Is the CCSD density matrix that of any state? The H₈²⁺ antiprism at 2 Å, (6e, 8o)

The 8 protons form a square antiprism, whose edges all have the length 2 Å. H is the Coulomb Hamiltonian of 6 electrons in the 8 natural orbitals of a ¹A₁ CASSCF/cc-pVDZ solution. This finite model is defined by its integrals in double precision, and its lower bounds say nothing about the continuum.

Orbitals (C2v labels; main atomic weights):
1 (a₁): σ
2 (b₁): σ; H1/H2/H3/H4 1s 49%, H6/H8 1s 50%
3 (b₂): σ; H1/H2/H3/H4 1s 49%, H5/H7 1s 50%
4 (a₁): mixed; H 1s 100%
5 (b₁): σ*; H1/H2/H3/H4 1s 50%, H6/H8 1s 50%
6 (b₂): σ*; H1/H2/H3/H4 1s 50%, H5/H7 1s 50%
7 (a₁), 8 (a₂): σ*

The determinant Φ with occupations |22200000⟩ lies at −2.8758 hartree. E is H's lowest singlet eigenvalue, in millihartree (mEh) from there, and −E will be called the correlation energy. Which positivity conditions do the CCSD moments break, and does that take the CCSD energy below E?

Energy bounds are rounded outwards (lower ones down, upper ones up), and the Hartree–Fock, MP2, CCSD and CCSD(T) energies towards E. The bounds' gaps, and the percentages that follow, come from the printed numbers.

⟨H⟩ is linear in the one- and two-electron density matrices (the moments), so its minimum under conditions that every state obeys is a lower bound, here certified in interval arithmetic. The minimizing moments are called the optimum. With annihilators a, occupations n = a†a and their total N, ⟨B†B⟩ ≥ 0 for any linear combination B of monomials aa (D), a†a† (Q) or a†a (G). For aaa (T1) or a†aa (T2), the three-electron terms cancel in ⟨B†B + BB†⟩ ≥ 0. The moments are spin-invariant, and obey the sum rules ⟨X(N − 6)⟩ = ⟨XS_z⟩ = 0 for X = 1 or a†a.

Full CI (318 ¹A₁ functions) gives a state Ψ with the leading weights |22200000⟩ 0.616, |21110001⟩ 0.042, |11211000⟩ 0.041, |12110100⟩ 0.041, |20220000⟩ 0.032, |22020000⟩ 0.032. Ψ proves E ≤ −212.93 and is numerically exact, so a lower bound's gap to that is its own slack. MP2, CCSD (iterated from the CISD amplitudes) and CCSD(T) are floating-point values for the same H, on the restricted Hartree–Fock solution that Φ relaxes to. Its HOMO–LUMO gap is 0.30 hartree. In mEh from Φ, it lies at 0.00, MP2 at −120.27, CCSD at −209.65 and CCSD(T) at −214.30.

The CCSD moments are symmetrized matrix elements between its left (Λ) and right states. They obey the sum rules and give its energy, but since the two states differ, squares need not be positive. Like the optima, they are uncertified. In this selection, n with no arrow counts both spins, and S is an orbital's spin.
rounded mean of | Ψ | CCSD | DQG+T1+T2 | DQG
n₁ | 1.811 | 1.807 | 1.804 | 1.820
n₂, n₃ | 1.666 | 1.669 | 1.637 | 1.586
n₄ | 0.364 | 0.373 | 0.421 | 0.478
n₅, n₆ | 0.127 | 0.122 | 0.133 | 0.137
n₇, n₈ | 0.120 | 0.118 | 0.118 | 0.128
a†₄↑a†₄↓a₂↓a₂↑ | −0.162 | −0.166 | −0.172 | −0.201
a†₅↑a†₅↓a₂↓a₂↑ | −0.105 | −0.097 | −0.103 | −0.112
a†₅↑a†₅↓a₁↓a₁↑ | −0.077 | −0.089 | −0.073 | −0.089
S₁·S₂ | −0.046 | −0.051 | −0.046 | −0.044
S₂·S₃ | −0.037 | −0.044 | −0.039 | −0.035

An eigenvalue is the least value of a condition's mean square over B with coefficients of norm 1. For the CCSD moments:
condition | eigenvalue | its operator B
D | −0.0037 | 0.50 a₇↓a₇↑ + 0.50 a₈↓a₈↑ + 0.46 a₅↓a₅↑ + 0.46 a₆↓a₆↑ − 0.17 a₄↓a₄↑ + …
Q | −0.0013 | 0.96 a†₁↑a†₁↓ − 0.18 a†₂↑a†₂↓ − 0.18 a†₃↑a†₃↓ + …
G | −0.0013 | 0.68 a†₁↑a₇↑ + 0.68 a†₁↓a₇↓ − 0.12 a†₂↑a₅↑ − 0.12 a†₂↓a₅↓ + 0.12 a†₃↑a₆↑ + …
T1 | −0.0011 | 0.42 a₈↑a₂↓a₁↑ + 0.42 a₇↑a₃↓a₁↑ − 0.32 a₆↑a₂↓a₂↑ − 0.32 a₅↑a₃↓a₂↑ + 0.32 a₅↑a₃↑a₂↓ + …
T2 | −0.011 | 0.29 n₅↑a₂↑ + 0.28 n₅↓a₂↑ + 0.27 n₄↑a₂↑ + 0.27 n₄↓a₂↑ + 0.23 n₇↑a₂↑ + …

CCSD violates D, for example on orbitals 1, 2 [σ] and 5 [σ*]. Take B₁ = a₁↓a₁↑, B₂ = a₂↓a₂↑ and B₃ = a₅↓a₅↑.
rounded mean of | Ψ | CCSD
B₁†B₁ = n₁↑n₁↓ | 0.8406 | 0.8302
B₂†B₂ = n₂↑n₂↓ | 0.7644 | 0.7604
B₃†B₃ = n₅↑n₅↓ | 0.0237 | 0.0197
B₁†B₂ = a†₁↑a†₁↓a₂↓a₂↑ | 0.0268 | 0.0307
B₁†B₃ = a†₁↑a†₁↓a₅↓a₅↑ | −0.0772 | −0.0887
B₂†B₃ = a†₂↑a†₂↓a₅↓a₅↑ | −0.1052 | −0.0966
For B = B₁ + B₂ + 8B₃, the last column gives ⟨B†B⟩ = 0.8302 + 0.7604 + 64×0.0197 + 2×0.0307 − 16×0.0887 − 16×0.0966 = −0.0520, against 0.2570 in Ψ.

CCSD violates G, for example on orbitals 1, 2 [σ], 4 [mixed] and 5 [σ*]. Take B₁ = a†₅↑a₁↓, B₂ = a†₂↑a₄↓ and B₃ = a†₁↑a₅↓.
rounded mean of | Ψ | CCSD
B₁†B₁ = n₁↓(1−n₅↑) = n₁↓ − n₁↓n₅↑ | 0.87320 | 0.87209
B₂†B₂ = (1−n₂↑)n₄↓ = n₄↓ − n₂↑n₄↓ | 0.08767 | 0.07971
B₃†B₃ = (1−n₁↑)n₅↓ = n₅↓ − n₁↑n₅↓ | 0.03116 | 0.03002
B₁†B₂ = a†₁↓a₅↑a†₂↑a₄↓ = −a†₁↓a†₂↑a₅↑a₄↓ | −0.10865 | −0.10910
B₁†B₃ = a†₁↓a₅↑a†₁↑a₅↓ = −a†₁↑a†₁↓a₅↓a₅↑ | 0.07719 | 0.08865
B₂†B₃ = a†₄↓a₂↑a†₁↑a₅↓ = −a†₁↑a†₄↓a₅↓a₂↑ | −0.03992 | −0.04863
For B = B₁ − 14B₂ − 25B₃, the last column gives ⟨B†B⟩ = 0.87209 + 196×0.07971 + 625×0.03002 + 28×0.10910 − 50×0.08865 − 700×0.04863 = −0.16095, against 8.77022 in Ψ.

The lower bounds L are:
conditions | L | gap over −E | seconds
DQ | −739.44 | 247% | 0.08
DQG | −247.70 | 16% | 0.1
DQG+T1 | −238.20 | 12% | 0.3
DQG+T1+T2 | −217.04 | 1.9% | 1.8
Each comes with an identity ⟨H⟩ − L = a sum of squares, which holds for any moments that obey the sum rules. Split by condition, the certificates found give, in mEh:
certificate | moments | D | Q | G | T1 | T2 | rounding | ⟨H⟩ − L
DQ | Ψ | 505.22 | 21.28 | – | – | – | 0.01 | 526.51
DQ | CCSD | 508.97 | 20.82 | – | – | – | 0.00 | 529.79
DQG | Ψ | 11.37 | 0.99 | 22.40 | – | – | 0.01 | 34.77
DQG | CCSD | 10.69 | 0.70 | 26.66 | – | – | 0.00 | 38.05
DQG+T1 | Ψ | 5.22 | 0.12 | 9.19 | 10.73 | – | 0.01 | 25.27
DQG+T1 | CCSD | 4.54 | 0.07 | 12.23 | 11.72 | – | −0.01 | 28.55
DQG+T1+T2 | Ψ | 0.31 | 0.00 | 0.35 | 0.00 | 3.44 | 0.01 | 4.11
DQG+T1+T2 | CCSD | −0.45 | 0.00 | 0.76 | 0.00 | 7.07 | 0.01 | 7.39

CCSD is at least 3.28 mEh above E (about 1.5% of −E), although no state has its moments. CCSD(T) lies within the last pair of printed bounds, which do not say on which side of E it is. MP2 is at least 92.66 mEh above E (about 44% of −E).